Frustrated array of π junctions at offset charge 1/2 on the pyrochlore lattice: moment bootstrap

On the infinite pyrochlore lattice (corner-sharing tetrahedra), each site has a phase θ and an integer charge n = −i∂/∂θ. A site has 6 neighbours. With ν = n − 1/2 and θ_ij = θ_i − θ_j,
H = ½ Σ ν_i² + (1/8) Σ_⟨ij⟩ cos θ_ij.
Bound the ground-state energy per site, e.

Bounds and proved ranges are rounded outwards (lower ends down, upper ends up). Gaps come from the rounded bounds.

A first lower bound is an uncertainty relation. Let C + iS = −(1/8) Σ_j exp i(θ − θ_j) around a site, so that C² + S² ≤ 9/16. For A = ν − i(2/3)S, A†A ≥ 0 reads ν² ≥ (2/3)C − (4/9)S². A site's energy is at least ½ν² − ½C ≥ (2/9)C² − (1/6)C − 1/8, so e ≥ −5/32. Using instead ν² ≥ 1/4 and C ≤ 3/4 gives −1/4.

Trial states give the upper bounds 0.0897 from a mean-field product with ⟨n⟩ = 0.50 and |⟨exp iθ⟩| = 0.56; 0.0829 from a product of clusters of 4 sites.

The bootstrap works with the moments of a large periodic lattice's ground state, which stays a ground state when averaged over the space group, complex conjugation, the global phase and (θ, ν) → (−θ, −ν). Let 1 be a neighbour of site 0, with a prime for another such neighbour, and average over the choices. Products are Weyl-ordered. Then
e = ½⟨ν²⟩ + (3/8)⟨cos(θ₀ − θ₁)⟩.
Minimizing this under constraints that the ground state obeys gives a lower bound. For any operators O, the matrix ⟨O†O′⟩ is positive (positivity), and ⟨[H, O]⟩ = 0 (stationarity). As no O can lower the energy, the matrix G(O, O′) = ½⟨O†[H, O′] + O′†[H, O]⟩ is positive too (stability). For example,
⟨[H, ν₀ exp i(θ₀ − θ₁)]⟩ = 1/16 + (5/16)⟨cos(θ₁ − θ₁′)⟩ − ⟨ν₀ν₁ cos(θ₀ − θ₁)⟩ + ⟨ν₀² cos(θ₀ − θ₁)⟩ − (1/16)⟨cos(2θ₀ − 2θ₁)⟩ − (5/16)⟨cos(2θ₀ − θ₁ − θ₁′)⟩ = 0
G(ν, ν) = −(3/8)⟨cos(θ₀ − θ₁)⟩
G(exp(iθ), exp(iθ)) = 1/2
G(ν exp(iθ), ν exp(iθ)) = 1/8 + (3/2)⟨ν²⟩ − (3/8)⟨cos(θ₀ − θ₁)⟩
G(exp(iθ), ν exp(iθ)) = 1/4 + ⟨ν²⟩

The first rung is positivity for the operators 1, ν₀, and ν_j and exp ±iθ_0j for the 6 neighbours j of site 0. Later rungs add stationarity and stability, which grow with the moments in use, and these groups of operators (not counting any that the first rung has):
phases (25 operators): exp iθ within two steps
far (66 operators): ν and exp iθ_ij on bonds with an end within one step
two-step (66 operators): exp iθ_ik for two-step paths ijk that contain site 0
doubles (12 operators): exp 2iθ_ij on bonds at site 0
kicks (38 operators): exp iθ_i times 1, ν_i, ν_j or exp iθ_ij on the same bonds
currents (24 operators): ν_i exp ±iθ_ij there
integers: ⟨O†N(N − 1)O′⟩ is positive for phase factors O, as N = n₀ or n₀ + n_j is a whole number
Each dual certificate is checked in interval arithmetic. Its residual is controlled by a priori bounds from ⟨ν²⟩ ≤ 1.0, which holds because e is at most the energy of n = 0.

Each row keeps the earlier constraints. Where there was a choice, the first column shows the gap that each candidate would leave, and the best was taken. Gaps to 0.0829 are relative to the best trial state's gain over the state n = 0, which is 1/8 − 0.0829 = 0.0421.
gap if added | added | moments | largest matrix | e ≥ | gap | seconds (other candidates excluded)
– | first rung | 11 | 20 | −0.0422 | 297% | 0.01
phases 297%, far 293%, two-step 274%, doubles 297%, kicks 252%, currents 253%, integers 139%, stationarity 297%, stability 297% | integers | 65 | 20 | 0.0243 | 139% | 0.03
phases 139%, far 136%, two-step 122%, doubles 139%, kicks 86%, currents 100%, stationarity 139%, stability 139% | kicks | 77 | 38 | 0.0465 | 86% | 0.06
phases 83%, far 86%, two-step 86%, doubles 86%, currents 83%, stationarity 76%, stability 69% | stability | 162 | 38 | 0.0538 | 69% | 0.1
phases 69%, far 67%, two-step 68%, doubles 69%, currents 61%, stationarity 62% | currents | 162 | 44 | 0.0571 | 61% | 0.3
phases 61%, far 58%, two-step 59%, doubles 61%, stationarity 58% | far | 374 | 110 | 0.0584 | 58% | 1
phases 58%, two-step 58%, doubles 58%, stationarity 57% | stationarity | 374 | 110 | 0.0590 | 57% | 1
phases 57%, two-step 56%, doubles 57% | two-step | 750 | 164 | 0.0593 | 56% | 3
phases 56%, doubles 56% | doubles | 858 | 176 | 0.0594 | 56% | 5
– | phases | 902 | 176 | 0.0594 | 56% | 4
The last rung has 70 stationarity equations. Its gap is 245% without integers, 69% without stability, 62% without kicks, 61% without currents, 57% without stationarity, 57% without two-step and still 56% without any one of far, doubles or phases.

Some optimal moments of the first and last rungs follow. They are uncertified, and quantities at an optimum use their unrounded values. Extremizing a moment on the last rung, with the energy held below the best trial state's, proves a range for it. A dash marks a first-rung moment that isn't in e, or a range that wasn't calculated.
moment | first rung | last rung | proved range
⟨ν²⟩ | 0.044 | 0.257 | 0.252 to 0.311
⟨cos(θ₀ − θ₁)⟩ | −0.171 | −0.185 | −0.194 to −0.116
⟨ν₀ν₁⟩ | – | −0.04 | −0.09 to 0.19
⟨cos(2θ₀ − 2θ₁)⟩ | – | 0.060 | –
At the last optimum, G(exp(iθ), ν exp(iθ))² ≤ G(exp(iθ), exp(iθ)) G(ν exp(iθ), ν exp(iθ)) reads 0.507² ≤ 0.500 × 0.580. In all, 0.0594 ≤ e ≤ 0.0829.

With integers, kicks, stability, currents and far added, at other Josephson couplings:
factor | e ≥ | trial state's e | ⟨ν²⟩
1/4 | 0.1097 | 0.1155 | 0.249 to 0.266
1/2 | 0.093 | 0.106 | 0.249 to 0.284
2 | −0.021 | 0.032 | 0.24 to 0.41
4 | −0.20 | −0.09 | 0.24 to 0.53